The magnetization curve of the spin-(½, 1, 1) Heisenberg diamond chain with bonds between its nodes

Each cell n ∈ ℤ has spins aₙ, bₙ and cₙ of lengths ½, 1 and 1 (ħ = 1), and

H = H₀ − h Sᶻ_total, with H₀ = Σₙ [aₙ·bₙ + aₙ·cₙ + bₙ·aₙ₊₁ + cₙ·aₙ₊₁ + 0.5 bₙ·cₙ + 1.5 aₙ·aₙ₊₁].

Bound M, the ground state's Sᶻ per cell, for h ≥ 0.

Bounds on energies, M and h are rounded outwards (lower ones down, upper ones up). Widths come from the printed bounds.

Let e(h) be the ground-state energy per cell. At h = 1.8, the translates of

K = a₁·b₁ + a₁·c₁ + b₁·a₂ + c₁·a₂ + 0.5 b₁·c₁ + 1.5 a₁·a₂ − 0.9 aᶻ₁ − 0.9 aᶻ₂ − 1.8 bᶻ₁ − 1.8 cᶻ₁

add up to H. The lowest sectors of K begin at −2.532 for total Sᶻ = 0 (10 states), −4.511 for 1 (8), −4.225 for 2 (4) and −1.625 for 3 (1). So e(1.8) ≥ −4.511.

Below, L ≤ e comes in the same way from clusters of up to seven spins, with the best added operator that cancels between translates. These are separate certificates, which are not printed, and L(1.8) = −4.3952 improves on the bound from K. A matrix-product state with ⟨H₀⟩ ≤ ε and magnetization m (both rounded safely) gives e ≤ U = ε − hm, rounded up. Reversing all spins shows that M ≥ 0 for h > 0. A ground state at h is a trial state at h′, so (h′ − h)M ≤ U(h) − L(h′), and the best h′ on each side gives the last column. A cluster certificate proves M = 2.5 for h > 7.001.

h | ε | m | U | L | proved M
0 | −1.7434 | 0.2219 | −1.7434 | −1.75001 | within ±1.42
0.6 | −1.6873 | 1.5 | −2.5873 | −2.5903 | 1.39 to 1.51
1.2 | −1.6873 | 1.5 | −3.4873 | −3.4916 | 1.495 to 1.514
1.8 | −1.6873 | 1.5 | −4.3873 | −4.3952 | 1.497 to 1.582
2.4 | −1.5155 | 1.5719 | −5.288 | −5.336 | 1.49 to 1.89
3 | −0.8305 | 1.835 | −6.3355 | −6.43 | 1.66 to 1.99
3.6 | −0.5287 | 1.9272 | −7.4666 | −7.55 | 1.77 to 2.05
4.2 | −0.2891 | 1.9889 | −8.6424 | −8.721 | 1.84 to 2.11
4.8 | −0.103 | 2.0299 | −9.8465 | −9.926 | 1.91 to 2.18
5.4 | 0.2036 | 2.09 | −11.0824 | −11.168 | 1.96 to 2.24
6 | 0.6322 | 2.165 | −12.3578 | −12.459 | 2.02 to 2.31
6.6 | 1.329 | 2.2751 | −13.6866 | −13.759 | 2.09 to 2.40
7.2 | 2.875 | 2.5 | −15.125 | −15.125 | 2.5

The trial energy −1.6873 − 1.5h exceeds L(0.6) by at most 0.003 and L(1.8) by at most 0.0079, so 1.5 − 0.003/(h − 0.6) ≤ M ≤ 1.5 + 0.0079/(1.8 − h) in between. For 0.9 ≤ h ≤ 1.5, this keeps M within 1.490 to 1.527, where 3/2 is 3/5 of saturation. The trial state at h = 0.6 has, averaged over n, ⟨aᶻₙ⟩ = −0.356, ⟨bᶻₙ⟩ = 0.928, ⟨cᶻₙ⟩ = 0.928, ⟨aₙ·bₙ⟩ = −0.611, ⟨aₙ·cₙ⟩ = −0.611, ⟨bₙ·aₙ₊₁⟩ = −0.611, ⟨cₙ·aₙ₊₁⟩ = −0.611, ⟨bₙ·cₙ⟩ = 1.000 and ⟨aₙ·aₙ₊₁⟩ = 0.170.

At h = 1.2, the rows 0.6 and 1.8 give (−2.5903 + 3.4873)/0.6 ≤ M ≤ (−3.4873 + 4.3952)/0.6. That interval depends on the cluster (a run of sites in the order a₁, b₁, c₁, a₂, …) as follows.

best of up to three clusters of each length, by the sum of both L | L(0.6) | L(1.8) | M(1.2) | width, as a part of saturation | time
a₁…a₂ | −2.894 | −4.511 | 0.98 to 1.71 | 29% | 0.1 s
a₁…b₂ | −2.827 | −4.482 | 1.10 to 1.66 | 22% | 0.2 s
a₁…c₂ | −2.632 | −4.432 | 1.42 to 1.58 | 6.4% | 0.6 s
first table (up to 7 spins) | −2.5903 | −4.3952 | 1.495 to 1.514 | 0.76% | 2 s

The rounded table can't prove an exactly flat plateau, but it limits how wide one can be. A state of magnetization M has ⟨H₀⟩ ≥ L + hM for every row of the first table. To be a ground state it must lie at or below every trial energy, which is possible only between the fields listed here for chosen values of M.

M | ⟨H₀⟩ ≥ | lowest h | highest h
1/2 | −1.75001 | 0 | (−1.6873 + 1.75001)/(1.5 − 0.5) ≤ 0.07
3/2 | −1.6903 | (−1.6903 + 1.7434)/(1.5 − 0.2219) ≥ 0.04 | (−1.5155 + 1.6903)/(1.5719 − 1.5) ≤ 2.44